Moment bounds for a linear bridge between formally e_g² and e_g³ ions

The cluster has five orbitals and seven electrons, with model parameters in eV:
- ion A: orbitals z² and x²−y² at ε = −1.8; U = 4, J = 0.6
- ligand L: orbital z at ε = 0; no interaction
- ion B: orbitals z² and x²−y² at ε = −3, with z² raised by 0.3; U = 4, J = 0.6
Each atom has Σ εᵢnᵢ + U Σ nᵢ↑nᵢ↓, plus Kanamori's (U − 5J/2)nᵢnⱼ − 2J Sᵢ·Sⱼ + J(c†ᵢ↑c†ᵢ↓cⱼ↓cⱼ↑ + h.c.) for each pair of its orbitals. The hopping −t Σσ (c†ᵢσ cⱼσ + h.c.) has t = 1.5 for A(z²)–L(z) and B(z²)–L(z).

E(S) is this finite model's lowest energy with total spin S, measured from −1.1 eV, the rounded minimum without hopping. Do high-degree operators on single atoms or bilinears between atoms give the better lower bound?

Bounds are rounded outwards (lower ones down, upper ones up). Gaps and percentages come from the printed numbers, and those marked ≤ are rounded up.

Writing n(s) for n electrons with spin s, the interacting atoms have these lowest energies at and near their fillings:
- A: 1(1/2) at −1.8; 2(0) at −0.2; 2(1) at −1.4; 3(1/2) at 3.6
- B: 2(0) at −2.371; 2(1) at −3.5; 3(1/2) at 0.3; 4(0) at 6.6

Without hopping, a lowest state has 2(1) on A, 2(0) on L and 3(1/2) on B, at −1.4 + 0.3. With it, numerical eigenvectors give E(1/2) ≤ −0.90268 and E(3/2) ≤ −0.71449. For certified lower bounds we minimize ⟨H⟩ over symmetric moments that make ⟨X†Y⟩ positive semidefinite for X and Y in one list for the whole cluster, in a state annihilated by Σnᵢ − 7, by the total Sᶻ − S and S⁺, and by operators that lead to an impossible sector. The list always has 1, c, c† and the bilinears within each atom.

One route adds the bilinears between atoms, which gives the D, Q and G conditions. The other makes each interacting atom's density matrix positive, and adds the spin-½ parts of its cubic operators c†cc and quintic ones c†c†ccc, with adjoints, in which just one orbital, a hopping one, appears an odd number of times. For example, with A's orbitals numbered in order, the commutator of c₁↑ with that atom's energy is −1.8c₁↑ + 4n₁↓c₁↑ + 2.2n₂↑c₁↑ + 2.8n₂↓c₁↑ − 0.6S⁻₂c₁↓ + 0.6c†₁↓c₂↓c₂↑. Spin dressing adds Sᶻc↑ + S⁻c↓, with an ion's spin and another atom's hopping electron.

constraints | moments for each S | seconds | E(1/2) ≥ | E(3/2) ≥ | gap/|E(1/2)|
atomic density matrices | 91, 91 | 0.2 | −1.500 | −0.7617 | 66%
those + cubic | 155, 155 | 0.2 | −0.9755 | −0.71450 | 8.1%
those + cubic + quintic | 283, 283 | 0.7 | −0.9621 | −0.71450 | 6.6%
DQG | 165, 165 | 0.3 | −0.9124 | −0.71450 | 1.1%
DQG + atomic density matrices | 175, 175 | 0.7 | −0.9070 | −0.71450 | 0.48%
both routes | 335, 335 | 1.2 | −0.90275 | −0.71450 | ≤0.01%
both + spin dressing | 421, 421 | 2.1 | −0.90274 | −0.71450 | ≤0.01%

For the doublet, which hopping takes down to −0.903 eV, the atomic route leaves 6.1 times the gap that DQG does. The trial states put the quartet 188.19 meV above the doublet, and the table proves at least 188.18 meV. These are some uncertified optimal moments for S = 1/2, each rounded on its own, where a hop is Σσ (c†c + h.c.).

mean of | first row | with cubic | DQG | last row | trial state, symmetrized
electrons in A(z²) | 1.030 | 1.088 | 1.153 | 1.139 | 1.139
electrons in A(x²−y²) | 1.220 | 1.106 | 1.034 | 1.000 | 1.000
electrons in L(z) | 1.752 | 1.809 | 1.833 | 1.831 | 1.831
electrons in B(z²) | 1.000 | 0.999 | 1.019 | 1.031 | 1.031
electrons in B(x²−y²) | 1.999 | 1.999 | 1.961 | 1.998 | 1.999
spin squared on A | 1.652 | 1.715 | 1.732 | 1.803 | 1.803
spin squared on B | 0.751 | 0.699 | 0.694 | 0.676 | 0.676
hop A(z²)–L(z) | 0.913 | 0.686 | 0.638 | 0.658 | 0.658
hop L(z)–B(z²) | 0.931 | 0.710 | 0.654 | 0.640 | 0.640
spin product of A and B | −0.742 | −0.794 | −0.797 | −0.826 | −0.826

Scaling every hopping changes the comparison as follows, leaving out S = 3/2 (within 1 meV throughout).

S | factor | E(S) ≤ | with cubic | gap | DQG | gap
1/2 | 0.25 | −0.0509 | −0.0543 | 6.7% | −0.0790 | 55%
1/2 | 0.5 | −0.2088 | −0.2247 | 7.6% | −0.2256 | 8.0%
1/2 | 2 | −3.75110 | −3.932 | 4.8% | −3.75164 | 0.014%
1/2 | 4 | −11.44691 | −11.573 | 1.1% | −11.44692 | ≤0.01%